At which order in the interaction does each density-matrix bound fail? HSAl, (6e, 6o)

The model geometry is Cs, with these bond lengths in Å: Al–S 2.25; S–H 1.35. Angle: H–S–Al 90°. H is the Coulomb Hamiltonian of 6 electrons in the 6 active orbitals of a ¹A′ CASSCF/def2-TZVP solution, with 12 inner orbitals (10 a′, 2 a″) kept full. The orbitals listed are the canonical Hartree–Fock orbitals of this H. This finite model is defined by its integrals in double precision, and its lower bounds say nothing about the continuum.

Orbitals (Cs labels; main atomic weights; outer means beyond the valence shells):
1 (a′): σ(Al–S); S 3p 60%, Al 3s 29%
2 (a″): S 3pπ
3 (a′): σ*(Al–S); Al 3s 56%, Al 3p 22%
4 (a′): Al 3p
5 (a″): Al 3pπ
6 (a′): partly outer

The determinant Φ with occupations |222000⟩ lies at −640.0725 hartree. E is H's lowest singlet eigenvalue, in millihartree (mEh) from there, and −E will be called the correlation energy. Now let F be Φ's Fock operator and H(λ) = F + λ(H − F), with integrals again in double precision. E(λ) is its lowest singlet eigenvalue minus ⟨Φ|H(λ)|Φ⟩. How do the lower bounds on E(λ)/λ² depend on λ?

Energy bounds are rounded outwards (lower ones down, upper ones up). The gaps and percentages that follow come from the printed numbers, and are rounded up where marked ≤.

⟨H⟩ is linear in the one- and two-electron density matrices (the moments), so its minimum under conditions that every state obeys is a lower bound, here certified in interval arithmetic. The minimizing moments are called the optimum. With annihilators a, occupations n = a†a and their total N, ⟨B†B⟩ ≥ 0 for any linear combination B of monomials aa (D), a†a† (Q) or a†a (G). For aaa (T1) or a†aa (T2), the three-electron terms cancel in ⟨B†B + BB†⟩ ≥ 0. The moments are spin-invariant, and obey the sum rules ⟨X(N − 6)⟩ = ⟨XS_z⟩ = 0 for X = 1 or a†a.

The orbital energies are −477, −374, −310, 117, 119, 417 mEh. As λ → 0, E/λ² tends to the MP2 energy. In it, moving electrons i,j → a,b gives −c(x² + y² − xy)/Δ, with the repulsion integrals x = (i,a|j,b) and y = (i,b|j,a), the rise Δ in orbital energies, and c = 1, 2 or 4 orderings of the indices. The largest terms are:
3,3 → 4,4: (3,4|3,4) = 66, so −66²/854 = −5.1
3,3 → 5,5: (3,5|3,5) = 62, so −62²/858 = −4.5
1,1 → 6,6: (1,6|1,6) = 82, so −82²/1788 = −3.8
1,3 → 4,4: (1,4|3,4) = −35, so −2×35²/1021 = −2.4
1,3 → 5,5: (1,5|3,5) = −33, so −2×33²/1025 = −2.1
1,3 → 6,6: (1,6|3,6) = 37, so −2×37²/1621 = −1.7
1,2 → 5,6: (1,5|2,6) = 2 and (1,6|2,5) = −17, so −4×(2² + 17² + 2×17)/1387 = −0.9
From unrounded integrals, all terms add up to −23.78 (uncertified).

Bounds on E/λ², from above by the numerically exact full-CI state Ψ, with each gap as a share of that correlation energy. Pauli caps each spin orbital at one electron, and – was not solved.
λ | weight of Φ | upper | D+Pauli | DQ | DG | DQG | DQG+T1 | DQG+T1+T2
1/32 | 0.99998 | −24.1171 | −14805 (61288%) | −54.4 (126%) | −25.706 (6.6%) | −24.586 (1.9%) | −24.2118 (0.39%) | –
1/16 | 0.99991 | −24.4627 | −7515 (30620%) | −54.3 (122%) | −26.066 (6.6%) | −24.942 (2.0%) | −24.5593 (0.39%) | –
1/8 | 0.9996 | −25.1853 | −3866 (15250%) | −54.1 (115%) | −26.823 (6.5%) | −25.687 (2.0%) | −25.2870 (0.40%) | −25.1854 (≤ 0.00040%)
1/4 | 0.9982 | −26.7688 | −2050 (7558%) | −54.1 (102%) | −28.500 (6.5%) | −27.333 (2.1%) | −26.8856 (0.44%) | −26.7692 (0.0015%)
1/2 | 0.9906 | −30.6176 | −1197 (3810%) | −55.9 (83%) | −32.65 (6.6%) | −31.415 (2.6%) | −30.7812 (0.53%) | −30.6195 (0.0062%)
1 | 0.928 | −42.5400 | −981 (2206%) | −80.0 (88%) | −46.15 (8.5%) | −44.518 (4.6%) | −42.960 (0.99%) | −42.5600 (0.047%)
2 | 0.358 | −89.45 | −713 (697%) | −458 (412%) | −118.1 (32%) | −104.44 (17%) | −98.50 (10%) | −95.25 (6.5%)
−1/2 | 0.9964 | −19.4829 | −1565 (7933%) | −60.5 (211%) | −21.304 (9.3%) | −20.054 (2.9%) | −19.6150 (0.68%) | −19.4843 (0.0072%)
−1 | 0.990 | −16.5662 | −1073 (6377%) | −70.7 (327%) | −19.78 (19%) | −17.954 (8.4%) | −16.916 (2.1%) | −16.5744 (0.049%)
seconds at λ = 1 | – | – | 0.06 | 0.06 | 0.09 | 0.1 | 0.2 | 0.9

If a gap in E goes as λᵖ, then doubling λ multiplies the gap in E/λ² by 2ᵖ⁻².
conditions | λ | p
D+Pauli | 1/32 to 1/16 | 2 + log₂(7490.5373/14780.8829) = 1.0
DQ | 1/32 to 1/16 | 2 + log₂(29.8373/30.2829) = 2.0
DG | 1/32 to 1/16 | 2 + log₂(1.6033/1.5889) = 2.0
DQG | 1/32 to 1/16 | 2 + log₂(0.4793/0.4689) = 2.0
DQG+T1 | 1/32 to 1/16 | 2 + log₂(0.0966/0.0947) = 2.0
DQG+T1+T2 | 1/2 to 1 | 2 + log₂(0.0200/0.0019) = 5.4
To judge by these couplings: D+Pauli fails already at first order; DQ, DG, DQG and DQG+T1 get the second-order (MP2) term wrong; DQG+T1+T2 has an error that falls much faster than λ².

An eigenvalue is the least value of a condition's mean square over B with coefficients of norm 1. These are uncertified, like the moments below (– if above −10⁻⁵).
λ | 1/8 | 1/4 | 1/2 | 1 | 2 | −1/2 | −1
G at the DQ optimum | −0.0026 | −0.010 | −0.042 | −0.35 | −2.0 | −0.049 | −0.23
T1 at the DQG optimum | −0.00001 | −0.00005 | −0.00025 | −0.0040 | −0.11 | −0.00025 | −0.0019
T2 at the DQG optimum | −0.00002 | −0.00010 | −0.00048 | −0.0065 | −0.17 | −0.00060 | −0.0038

At λ = 1/4, the DQ optimum violates G, for example on orbitals 5 [Al 3pπ] and 6 [partly outer]. For B = a†₅↑a₆↑, B†B = (1−n₅↑)n₆↑ = n₆↑ − n₅↑n₆↑ has the mean 0.0003 in Ψ, but −0.0008 in that optimum.

At λ = 1/4, the DQG optimum violates T1, for example on orbitals 1 [σ(Al–S)], 2 [S 3pπ], 3 [σ*(Al–S)], 5 [Al 3pπ] and 6 [partly outer]. Take B₁ = a₆↑a₂↑a₁↑ and B₂ = a₅↑a₃↑a₁↑ (braces are anticommutators).
rounded mean of | Ψ | DQG
{B₁†, B₁} = n₁↑n₂↑n₆↑ + (1−n₁↑)(1−n₂↑)(1−n₆↑) = 1 − n₁↑ − n₂↑ − n₆↑ + n₁↑n₂↑ + n₁↑n₆↑ + n₂↑n₆↑ | 0.000090 | 0.000062
{B₂†, B₂} = n₁↑n₃↑n₅↑ + (1−n₁↑)(1−n₃↑)(1−n₅↑) | 0.000038 | 0.000038
{B₁†, B₂} = [n₁↑ + (1−n₁↑)]a†₂↑a†₆↑a₅↑a₃↑ = a†₂↑a†₆↑a₅↑a₃↑ | 0.000053 | 0.000069
In the last column the cross term's size exceeds the Cauchy–Schwarz limit √(0.000062×0.000038) = 0.000049. For B = B₁ − B₂, ⟨B†B + BB†⟩ = 0.000062 + 0.000038 − 2×0.000069 = −0.000038, against 0.000022 in Ψ.

At λ = 1/4, the DQG optimum violates T2, for example on orbitals 1 [σ(Al–S)], 3 [σ*(Al–S)], 5 [Al 3pπ] and 6 [partly outer]. Take B₁ = a†₅↑a₆↑a₃↑ and B₂ = a†₅↑a₆↑a₁↑.
rounded mean of | Ψ | DQG
{B₁†, B₁} = n₃↑(1−n₅↑)n₆↑ + (1−n₃↑)n₅↑(1−n₆↑) = n₅↑ − n₃↑n₅↑ + n₃↑n₆↑ − n₅↑n₆↑ | 0.000743 | 0.000644
{B₂†, B₂} = n₁↑(1−n₅↑)n₆↑ + (1−n₁↑)n₅↑(1−n₆↑) | 0.000222 | 0.000173
{B₁†, B₂} = [(1−n₅↑)n₆↑ − n₅↑(1−n₆↑)]a†₃↑a₁↑ = −(n₅↑ − n₆↑)a†₃↑a₁↑ | −0.000372 | −0.000357
In the last column the cross term's size exceeds the Cauchy–Schwarz limit √(0.000644×0.000173) = 0.000334. For B = B₁ + 2B₂, ⟨B†B + BB†⟩ = 0.000644 + 4×0.000173 − 4×0.000357 = −0.000092, against 0.000143 in Ψ.

At λ = 2, the DQ optimum violates G, for example on orbitals 2 [S 3pπ], 3 [σ*(Al–S)] and 4 [Al 3p]. Take B₁ = a†₂↑a₃↓ and B₂ = a†₂↑a₄↓.
rounded mean of | Ψ | DQ
B₁†B₁ = (1−n₂↑)n₃↓ = n₃↓ − n₂↑n₃↓ | 0.004 | −0.107
B₂†B₂ = (1−n₂↑)n₄↓ = n₄↓ − n₂↑n₄↓ | 0.004 | −0.134
B₁†B₂ = (1 − n₂↑)a†₃↓a₄↓ | 0.000 | −0.524
The last column's −0.134 for B₂ is already impossible, and the cross term makes it worse. For B = B₁ + B₂, ⟨B†B⟩ = −0.107 − 0.134 − 2×0.524 = −1.289, against 0.008 in Ψ.

At λ = −1, the DG optimum violates Q, for example on orbitals 1 [σ(Al–S)], 3 [σ*(Al–S)], 4 [Al 3p] and 5 [Al 3pπ]. Take B₁ = a†₄↑a†₄↓, B₂ = a†₅↑a†₅↓, B₃ = a†₃↑a†₃↓ and B₄ = a†₁↑a†₃↓.
rounded mean of | Ψ | DG
B₁†B₁ = (1−n₄↑)(1−n₄↓) = 1 − n₄↑ − n₄↓ + n₄↑n₄↓ | 0.9962 | 0.9923
B₂†B₂ = (1−n₅↑)(1−n₅↓) = 1 − n₅↑ − n₅↓ + n₅↑n₅↓ | 0.9954 | 0.9920
B₃†B₃ = (1−n₃↑)(1−n₃↓) = 1 − n₃↑ − n₃↓ + n₃↑n₃↓ | 0.0049 | 0.0057
B₄†B₄ = (1−n₁↑)(1−n₃↓) = 1 − n₁↑ − n₃↓ + n₁↑n₃↓ | 0.0012 | 0.0020
B₁†B₂ = a₄↓a₄↑a†₅↑a†₅↓ = a†₅↑a†₅↓a₄↓a₄↑ | 0.0035 | 0.0008
B₁†B₃ = a₄↓a₄↑a†₃↑a†₃↓ = a†₃↑a†₃↓a₄↓a₄↑ | 0.0492 | 0.0523
B₁†B₄ = a₄↓a₄↑a†₁↑a†₃↓ = a†₁↑a†₃↓a₄↓a₄↑ | −0.0221 | −0.0283
B₂†B₃ = a₅↓a₅↑a†₃↑a†₃↓ = a†₃↑a†₃↓a₅↓a₅↑ | 0.0462 | 0.0461
B₂†B₄ = a₅↓a₅↑a†₁↑a†₃↓ = a†₁↑a†₃↓a₅↓a₅↑ | −0.0205 | −0.0236
B₃†B₄ = −(1 − n₃↓)a†₁↑a₃↑ | −0.0018 | −0.0002
For B = B₁ + B₂ − 10B₃ + 10B₄, the last column gives ⟨B†B⟩ = 0.9923 + 0.9920 + 100×0.0057 + 100×0.0020 + 2×0.0008 − 20×0.0523 − 20×0.0283 − 20×0.0461 − 20×0.0236 + 200×0.0002 = −0.2101, against 0.2086 in Ψ.

The DQ gap is 10 times the DG gap with repulsion (λ = 1), and 17 times it with attraction (λ = −1).